Density-matrix bounds for triplet PCl as its bond stretches, (12e, 8o)

The bond length is set to r = 1.7, 2.04, 2.4, 3, 3.5, 4.1 and 5.1 Å. At each point H is the Coulomb Hamiltonian of 12 electrons in the 8 natural orbitals of a ³A₂ CASSCF/cc-pVDZ solution, with 10 inner orbitals (6 a₁, 2 b₁, 2 b₂) kept full. This finite model is defined by its integrals in double precision, and its lower bounds say nothing about the continuum.

Orbitals at 2.04 Å (C2v labels; main atomic weights):
1 (a₁): Cl 3sσ
2 (b₁), 3 (b₂): Cl 3pπ
4 (a₁): P 3sσ
5 (a₁): σ; Cl 3p 65%, P 3p 32%
6 (b₁), 7 (b₂): P 3pπ
8 (a₁): σ*; P 3p 58%, Cl 3p 27%

E(r) is H's lowest triplet eigenvalue, in millihartree (mEh) from −800.233 hartree. The correlation energy will mean its depth below Φ, the high-spin determinant of these orbitals with most weight in that state. How do the lower bounds hold up along this path, and what do they prove about its shape?

Energy bounds are rounded outwards (lower ones down, upper ones up). The gaps and percentages that follow come from the printed numbers, and are rounded up where marked ≤.

⟨H⟩ is linear in the one- and two-electron density matrices (the moments), so its minimum under conditions that every state obeys is a lower bound, here certified in interval arithmetic. The minimizing moments are called the optimum. With annihilators a, occupations n = a†a and their total N, ⟨B†B⟩ ≥ 0 for any linear combination B of monomials aa (D), a†a† (Q) or a†a (G). For aaa (T1) or a†aa (T2), the three-electron terms cancel in ⟨B†B + BB†⟩ ≥ 0. With S_z = S = 1, the sum rules are ⟨X(N↑ − 7)⟩ = ⟨X(N↓ − 5)⟩ = ⟨XS₊⟩ = 0 for X = 1 or a†a.

Full CI gives the trial state Ψ (³A₂), which is numerically exact, so the gaps below are the lower bounds' own slack.
r | natural occupations | weight of Φ | correlation energy | E ≤
1.7 Å | 2.00 2.00 2.00 2.00 1.98 1.00 1.00 0.03 | 0.98 | 18.9 | 60.911
2.04 Å | 2.00 1.99 1.99 1.99 1.97 1.00 1.00 0.03 | 0.98 | 23.7 | −23.396
2.4 Å | 2.00 1.99 1.99 1.99 1.93 1.01 1.01 0.08 | 0.95 | 32.0 | −7.936
3 Å | 2.00 2.00 2.00 2.00 1.67 1.00 1.00 0.34 | 0.78 | 65.7 | 37.982
3.5 Å | 2.00 2.00 2.00 2.00 1.33 1.00 1.00 0.67 | 0.54 | 117 | 52.397
4.1 Å | 2.00 2.00 2.00 2.00 1.13 1.00 1.00 0.87 | 0.40 | 164 | 55.970
5.1 Å | 2.00 2.00 2.00 2.00 1.02 1.00 1.00 0.98 | 0.35 | 204 | 56.737
At 3.5 Å, 4.1 Å and 5.1 Å, Φ is a poor reference. It may lie well above the Hartree–Fock determinant, which would make the relative gaps there look smaller.

Lower bounds, with each gap as a share of the correlation energy:
r | DQ | DQG | DQG+T1 | DQG+T1+T2
1.7 Å | 46.54 (76%) | 60.763 (0.78%) | 60.849 (0.33%) | 60.910 (≤ 0.0053%)
2.04 Å | −62.5 (165%) | −23.786 (1.6%) | −23.637 (1.0%) | −23.398 (≤ 0.0085%)
2.4 Å | −57.0 (153%) | −8.410 (1.5%) | −8.238 (0.94%) | −7.938 (≤ 0.0063%)
3 Å | −34.7 (111%) | 37.650 (0.51%) | 37.719 (0.40%) | 37.980 (≤ 0.0031%)
3.5 Å | −47.3 (85%) | 52.295 (0.087%) | 52.306 (0.078%) | 52.396 (≤ 0.00086%)
4.1 Å | −63.4 (73%) | 55.953 (0.010%) | 55.953 (0.010%) | 55.969 (≤ 0.00061%)
5.1 Å | −88.0 (71%) | 56.735 (≤ 0.00099%) | 56.735 (≤ 0.00099%) | 56.736 (≤ 0.00050%)
mean seconds | 0.5 | 0.9 | 1.7 | 13

Next is the DQG optimum, uncertified. An eigenvalue is the least value of a condition's mean square over B with coefficients of norm 1 (– if above −10⁻⁵). Points where its gap is at most 0.002 mEh are left out.
r | DQG gap | largest difference from Ψ's occupations | T1 eigenvalue | T2 eigenvalue | gap closed by T1
1.7 Å | 0.148 | 0.0003 | −0.00038 | −0.00062 | 58%
2.04 Å | 0.390 | 0.0009 | −0.0011 | −0.0017 | 38%
2.4 Å | 0.474 | 0.0015 | −0.0011 | −0.0032 | 36%
3 Å | 0.332 | 0.0020 | −0.00077 | −0.0030 | 21%
3.5 Å | 0.102 | 0.0026 | −0.00024 | −0.00096 | 11%
4.1 Å | 0.017 | 0.0010 | −0.00003 | −0.00015 | 0%

At 2.04 Å, Ψ has the leading weights |22222110⟩ 0.976, |22220112⟩ 0.0090, |21221211⟩ 0.0039 (digits are occupations of that point's natural orbitals, in order). The DQG optimum violates T2, for example on orbitals 4 [P 3sσ], 5 [σ], 6 [P 3pπ] and 8 [σ*]. Take B₁ = a†₈↑a₅↓a₄↓, B₂ = a†₆↑a₆↓a₄↓ and B₃ = a†₄↑a₈↓a₅↓, with {B₂†, B₃} = 0 (braces are anticommutators).
rounded mean of | Ψ | DQG
{B₁†, B₁} = n₄↓n₅↓(1−n₈↑) + (1−n₄↓)(1−n₅↓)n₈↑ = n₈↑ + n₄↓n₅↓ − n₄↓n₈↑ − n₅↓n₈↑ | 0.97685 | 0.97715
{B₂†, B₂} = n₄↓(1−n₆↑)n₆↓ + (1−n₄↓)n₆↑(1−n₆↓) | 0.00314 | 0.00276
{B₃†, B₃} = (1−n₄↑)n₅↓n₈↓ + n₄↑(1−n₅↓)(1−n₈↓) | 0.00235 | 0.00191
{B₁†, B₂} = −[n₄↓ + (1−n₄↓)]a†₅↓a†₆↑a₈↑a₆↓ = −a†₅↓a†₆↑a₈↑a₆↓ | 0.01644 | 0.01795
{B₁†, B₃} = [n₅↓ + (1−n₅↓)]a†₄↑a†₄↓a₈↓a₈↑ = a†₄↑a†₄↓a₈↓a₈↑ | −0.04092 | −0.04377
For B = B₁ − 5B₂ + 17B₃, the last column gives ⟨B†B + BB†⟩ = 0.97715 + 25×0.00276 + 289×0.00191 − 10×0.01795 − 34×0.04377 = −0.06954, against 0.17882 in Ψ. Alone, this 3×3 block gives E ≥ −23.779, closing 1.8% of the gap.

That optimum also violates T1, for example on orbitals 4 [P 3sσ], 5 [σ] and 8 [σ*]. Take B₁ = a₅↓a₄↓a₄↑ and B₂ = a₈↓a₈↑a₅↓.
rounded mean of | Ψ | DQG
{B₁†, B₁} = n₄↑n₄↓n₅↓ + (1−n₄↑)(1−n₄↓)(1−n₅↓) = 1 − n₄↑ − n₄↓ − n₅↓ + n₄↑n₄↓ + n₄↑n₅↓ + n₄↓n₅↓ | 0.98229 | 0.98285
{B₂†, B₂} = n₅↓n₈↑n₈↓ + (1−n₅↓)(1−n₈↑)(1−n₈↓) | 0.00236 | 0.00170
{B₁†, B₂} = [n₅↓ + (1−n₅↓)]a†₄↑a†₄↓a₈↓a₈↑ = a†₄↑a†₄↓a₈↓a₈↑ | −0.04092 | −0.04377
In the last column the cross term's size exceeds the Cauchy–Schwarz limit √(0.98285×0.00170) = 0.04088. For B = B₁ + 19B₂, ⟨B†B + BB†⟩ = 0.98285 + 361×0.00170 − 38×0.04377 = −0.06671, against 0.27929 in Ψ. Alone, this 2×2 block gives E ≥ −23.781, closing 1.3% of the gap.

At 2.4 Å, where the DQG gap is largest in mEh, Ψ has the leading weights |22222110⟩ 0.951, |22220112⟩ 0.026, |22221111⟩ 0.0084. The DQG optimum violates T1, for example on orbitals 2 [P 3sσ], 5 [σ] and 8 [σ*]. Take B₁ = a₅↓a₂↓a₂↑ and B₂ = a₈↓a₈↑a₅↓.
rounded mean of | Ψ | DQG
{B₁†, B₁} = n₂↑n₂↓n₅↓ + (1−n₂↑)(1−n₂↓)(1−n₅↓) = 1 − n₂↑ − n₂↓ − n₅↓ + n₂↑n₂↓ + n₂↑n₅↓ + n₂↓n₅↓ | 0.95968 | 0.96006
{B₂†, B₂} = n₅↓n₈↑n₈↓ + (1−n₅↓)(1−n₈↑)(1−n₈↓) | 0.00278 | 0.00219
{B₁†, B₂} = [n₅↓ + (1−n₅↓)]a†₂↑a†₂↓a₈↓a₈↑ = a†₂↑a†₂↓a₈↓a₈↑ | −0.04482 | −0.04928
In the last column the cross term's size exceeds the Cauchy–Schwarz limit √(0.96006×0.00219) = 0.04585. For B = B₁ + 16B₂, ⟨B†B + BB†⟩ = 0.96006 + 256×0.00219 − 32×0.04928 = −0.05626, against 0.23712 in Ψ. Alone, this 2×2 block gives E ≥ −8.403, closing 1.5% of the gap.

That optimum also violates T2, for example on orbitals 2 [P 3sσ], 3 [Cl 3pπ], 5 [σ], 6 [P 3pπ] and 8 [σ*]. Take B₁ = a†₂↑a₈↓a₆↓, B₂ = a†₅↑a₃↓a₂↓ and B₃ = a†₈↑a₆↓a₂↓, with {B₁†, B₂} = 0.
rounded mean of | Ψ | DQG
{B₁†, B₁} = (1−n₂↑)n₆↓n₈↓ + n₂↑(1−n₆↓)(1−n₈↓) = n₂↑ − n₂↑n₆↓ − n₂↑n₈↓ + n₆↓n₈↓ | 0.9586 | 0.9597
{B₂†, B₂} = n₂↓n₃↓(1−n₅↑) + (1−n₂↓)(1−n₃↓)n₅↑ | 0.0322 | 0.0333
{B₃†, B₃} = n₂↓n₆↓(1−n₈↑) + (1−n₂↓)(1−n₆↓)n₈↑ | 0.0044 | 0.0035
{B₁†, B₃} = [n₆↓ + (1−n₆↓)]a†₈↑a†₈↓a₂↓a₂↑ = a†₈↑a†₈↓a₂↓a₂↑ | −0.0448 | −0.0493
{B₂†, B₃} = [n₂↓ + (1−n₂↓)]a†₃↓a†₈↑a₆↓a₅↑ = a†₃↓a†₈↑a₆↓a₅↑ | 0.0078 | 0.0081
For B = B₁ − 4B₂ + 15B₃, the last column gives ⟨B†B + BB†⟩ = 0.9597 + 16×0.0333 + 225×0.0035 − 30×0.0493 − 120×0.0081 = −0.1710, against 0.1838 in Ψ. Alone, this 3×3 block gives E ≥ −8.404, closing 1.3% of the gap.

One point's lower bound and another's upper bound enclose E(5.1 Å) − E(2.04 Å), which the trial energies put at 80.133.
conditions | at least | at most | width over that
DQG | 56.735 − (−23.396) = 80.131 | 56.737 − (−23.786) = 80.523 | 0.49%
DQG+T1 | 56.735 − (−23.396) = 80.131 | 56.737 − (−23.637) = 80.374 | 0.30%
DQG+T1+T2 | 56.736 − (−23.396) = 80.132 | 56.737 − (−23.398) = 80.135 | 0.0037%
DQG proves that 2.04 Å is the lowest of these points in this orbital space, whereas DQ cannot rule out 2.4 Å, 3 Å, 3.5 Å, 4.1 Å or 5.1 Å.